The magnetization curve of the spin-½ Heisenberg chain of linked triangles

Each cell n ∈ ℤ has spins aₙ, bₙ and cₙ of length ½ (ħ = 1), and

H = H₀ − h Sᶻ_total, with H₀ = Σₙ [aₙ·bₙ + bₙ·cₙ + aₙ·cₙ + 2 cₙ·aₙ₊₁].

Bound M, the ground state's Sᶻ per cell, for h ≥ 0.

Bounds on energies, M and h are rounded outwards (lower ones down, upper ones up). Widths come from the printed bounds.

Let e(h) be the ground-state energy per cell. At h = 1.8, the translates of

K = a₂·b₂ + b₂·c₂ + a₂·c₂ + c₁·a₂ + c₂·a₃ − 1.25 aᶻ₂ − 0.55 aᶻ₃ − 1.8 bᶻ₂ − 0.5 cᶻ₁ − 1.3 cᶻ₂

add up to H. The lowest sectors of K begin at −1.496 for total Sᶻ = −½ (10 states), −2.612 for ½ (10), −2.426 for 3/2 (5) and −1.45 for 5/2 (1). So e(1.8) ≥ −2.612.

Below, L ≤ e comes in the same way from clusters of up to ten spins, with the best added operator that cancels between translates. These are separate certificates, which are not printed, and L(1.8) = −2.5486 improves on the bound from K. A matrix-product state with ⟨H₀⟩ ≤ ε and magnetization m (both rounded safely) gives e ≤ U = ε − hm, rounded up. Reversing all spins shows that M ≥ 0 for h > 0. A ground state at h is a trial state at h′, so (h′ − h)M ≤ U(h) − L(h′), and the best h′ on each side gives the last column. A cluster certificate proves M = 1.5 for h > 3.501.

h | ε | m | U | L | proved M
0 | −1.8032 | 0 | −1.8032 | −1.815 | within ±0.13
0.3 | −1.7719 | 0.1987 | −1.8315 | −1.8416 | 0.05 to 0.40
0.6 | −1.6473 | 0.5 | −1.9473 | −1.9486 | 0.35 to 0.51
0.9 | −1.6473 | 0.5 | −2.0973 | −2.0986 | 0.4956 to 0.5015
1.2 | −1.6473 | 0.5 | −2.2473 | −2.2486 | 0.4978 to 0.5022
1.5 | −1.6473 | 0.5 | −2.3973 | −2.3986 | 0.4985 to 0.5044
1.8 | −1.6473 | 0.5 | −2.5473 | −2.5486 | 0.498 to 0.516
2.1 | −1.556 | 0.5435 | −2.6973 | −2.702 | 0.49 to 0.75
2.4 | −1.0932 | 0.753 | −2.9004 | −2.92 | 0.66 to 0.88
2.7 | −0.7941 | 0.8704 | −3.1441 | −3.163 | 0.74 to 1.00
3 | −0.4379 | 0.9952 | −3.4235 | −3.443 | 0.86 to 1.12
3.3 | 0.1032 | 1.1663 | −3.7455 | −3.758 | 1.00 to 1.35
3.6 | 1.25 | 1.5 | −4.15 | −4.15 | 1.5

The trial energy −1.6473 − 0.5h exceeds L(0.6) by at most 0.0013 and L(1.8) by at most 0.0013, so 0.5 − 0.0013/(h − 0.6) ≤ M ≤ 0.5 + 0.0013/(1.8 − h) in between. For 0.9 ≤ h ≤ 1.5, this keeps M within 0.4956 to 0.5044, where 1/2 is 1/3 of saturation. The trial state at h = 0.6 has, averaged over n, ⟨aᶻₙ⟩ = 0.020, ⟨bᶻₙ⟩ = 0.460, ⟨cᶻₙ⟩ = 0.020, ⟨aₙ·bₙ⟩ = −0.092, ⟨bₙ·cₙ⟩ = −0.092, ⟨aₙ·cₙ⟩ = −0.088 and ⟨cₙ·aₙ₊₁⟩ = −0.687.

At h = 1.2, the rows 0.6 and 1.8 give (−1.9486 + 2.2473)/0.6 ≤ M ≤ (−2.2473 + 2.5486)/0.6. That interval depends on the cluster (a run of sites in the order a₁, b₁, c₁, a₂, …) as follows. The row c₁…a₃ beats the −2.612 of K on the same cluster, because K has only simple weights and no other added operator.

best of up to three clusters of each length, by the sum of both L | L(0.6) | L(1.8) | M(1.2) | width, as a part of saturation | time
a₁…a₂ | −2.282 | −2.67 | 0 to 0.71 | 47% | 0.07 s
c₁…a₃ | −2.046 | −2.605 | 0.33 to 0.60 | 18% | 0.1 s
b₁…a₃ | −1.993 | −2.583 | 0.42 to 0.56 | 9.3% | 0.1 s
a₁…a₃ | −1.96 | −2.5571 | 0.478 to 0.517 | 2.6% | 0.3 s
a₁…b₃ | −1.9547 | −2.554 | 0.487 to 0.512 | 1.7% | 0.5 s
b₁…a₄ | −1.9516 | −2.5513 | 0.492 to 0.507 | 1.0% | 2 s
first table (up to 10 spins) | −1.9486 | −2.5486 | 0.4978 to 0.5022 | 0.29% | 11 s

The rounded table can't prove an exactly flat plateau, but it limits how wide one can be. A state of magnetization M has ⟨H₀⟩ ≥ L + hM for every row of the first table. To be a ground state it must lie at or below every trial energy, which is possible only between the fields listed here for chosen values of M.

M | ⟨H₀⟩ ≥ | lowest h | highest h
0 | −1.815 | 0 | (−1.7719 + 1.815)/0.1987 ≤ 0.22
1/2 | −1.6486 | (−1.6486 + 1.7719)/(0.5 − 0.1987) ≥ 0.40 | (−1.556 + 1.6486)/(0.5435 − 0.5) ≤ 2.13
1 | −0.443 | (−0.443 + 0.7941)/(1 − 0.8704) ≥ 2.70 | (0.1032 + 0.443)/(1.1663 − 1) ≤ 3.29